The fourth gap of the optical superlattice −2.5 cos 2x − 5 cos 8x

An atom on the infinite line has H = −d²/dx² + V with V = −2.5 cos 2x − 5 cos 8x, of period π, in recoil units. Bound the gap between bands 4 and 5.

Bounds are rounded outwards (lower ones down, upper ones up). Percentages, and bounds on the gap for this V, come from the printed numbers.

V is even, so by Floquet theory gap n lies between the levels aₙ and bₙ that grow out of cos nx and sin nx. Here they are a₄ and b₄, of period π. Adding the amplitudes gives V ≥ v = −7.5.

a₄ is the third level among 1, cos 2x, cos 4x, …, where
V × 1 = −2.5 cos 2x − 5 cos 8x
V cos 2x = −1.25 − 1.25 cos 4x − 2.5 cos 6x − 2.5 cos 10x
V cos 4x = −1.25 cos 2x − 2.5 cos 4x − 1.25 cos 6x − 2.5 cos 12x
Twice the mean of f(H − E)g, for f and g up to cos 4x, is the matrix

  [−2E, −2.5, 0]
  [−2.5, 4 − E, −1.25]
  [0, −1.25, 13.5 − E]

At E = 13.67 its pivots in Gaussian elimination (exact in sign) are −27.3, −9.44 and −0.00451. As three are negative, min–max gives a₄ < 13.67. On the omitted waves H − E ≥ q² + v − E, where q ≥ 6 is the wave number. So the Schur complement is at least the matrix minus Σ uuᵀ/(q² + v − E), with u each wave's column of couplings. For the lower bound take E = 13.56:

omitted | u | denominator
cos 6x | (0, −2.5, −1.25) | 36 − 7.5 − 13.56 = 14.94
cos 8x | (−5, 0, 0) | 64 − 7.5 − 13.56 = 42.94
cos 10x | (0, −2.5, 0) | 100 − 7.5 − 13.56 = 78.94
cos 12x | (0, 0, −2.5) | 144 − 7.5 − 13.56 = 122.94

The entries that change are
(1, 1): −27.12 − 25/42.94 ≈ −27.70221
(2, 2): −9.56 − 6.25/14.94 − 6.25/78.94 ≈ −10.05751
(2, 3): −1.25 − 3.125/14.94 ≈ −1.45917
(3, 3): −0.06 − 1.5625/14.94 − 6.25/122.94 ≈ −0.21542

The pivots become −27.7, −9.83 and 0.00114. As only two are negative, a₄ ≥ 13.56.

b₄ is the second level among sin 2x, sin 4x, sin 6x, …, where
V sin 2x = −1.25 sin 4x + 2.5 sin 6x − 2.5 sin 10x
V sin 4x = −1.25 sin 2x + 2.5 sin 4x − 1.25 sin 6x − 2.5 sin 12x
V sin 6x = 2.5 sin 2x − 1.25 sin 4x − 1.25 sin 8x − 2.5 sin 14x
Up to sin 6x the matrix is

  [4 − E, −1.25, 2.5]
  [−1.25, 18.5 − E, −1.25]
  [2.5, −1.25, 36 − E]

At E = 18.49 its pivots are −14.5, 0.118 and −0.289. As two are negative, b₄ < 18.49. For the lower bound take E = 18.43:

omitted | u | denominator
sin 8x | (0, 0, −1.25) | 64 − 7.5 − 18.43 = 38.07
sin 10x | (−2.5, 0, 0) | 100 − 7.5 − 18.43 = 74.07
sin 12x | (0, −2.5, 0) | 144 − 7.5 − 18.43 = 118.07
sin 14x | (0, 0, −2.5) | 196 − 7.5 − 18.43 = 170.07

The entries that change are
(1, 1): −14.43 − 6.25/74.07 ≈ −14.514380
(2, 2): 0.07 − 6.25/118.07 ≈ 0.017065
(3, 3): 17.57 − 1.5625/38.07 − 6.25/170.07 ≈ 17.492208

The pivots become −14.5, 0.125 and 0.707. As only one is negative, b₄ ≥ 18.43.

So 4.76 ≤ b₄ − a₄ ≤ 4.93. With other numbers of waves in each sector:

waves | a₄ | b₄ | uncertainty/gap | time
3 | [13.56, 13.67] | [18.434, 18.489] | 3.4% | 2 ms
4 | [13.577, 13.630] | [18.434, 18.488] | 2.2% | 2 ms
5 | [13.578, 13.630] | [18.435, 18.488] | 2.2% | 2 ms
6 | [13.578, 13.628] | [18.43810, 18.43843] | 1.0% | 2 ms
7 | [13.581205, 13.581298] | [18.4381220, 18.4381290] | 0.0021% | 2 ms
8 | [13.5812089, 13.5812154] | [18.4381220, 18.4381288] | 0.00027% | 2 ms

The gap therefore lies in [4.8569066, 4.8569199].

Perturbatively, a₄ − b₄ is about twice the amplitude for scattering from wave number −4 to 4. Keeping only forward steps:
−4 → −2 → 0 → 2 → 4: (−1.25)×(−1.25)×(−1.25)×(−1.25)/(12×16×12) ≈ 0.00106
−4 → 4: −2.5
Twice their sum is about −5.00, which is 1.03 times the true value.

Changing one amplitude:

amplitude of cos 8x | a₄ − b₄
5 | [4.86, 4.87]
0 | [0.00209, 0.00210]
−2.5 | [−2.43, −2.42]
−5 | [−4.86, −4.85]
−10 | [−9.71, −9.70]
−15 | [−14.6, −14.5]

The change of sign proves that gap 4 closes for some amplitude between −2.5 and 0.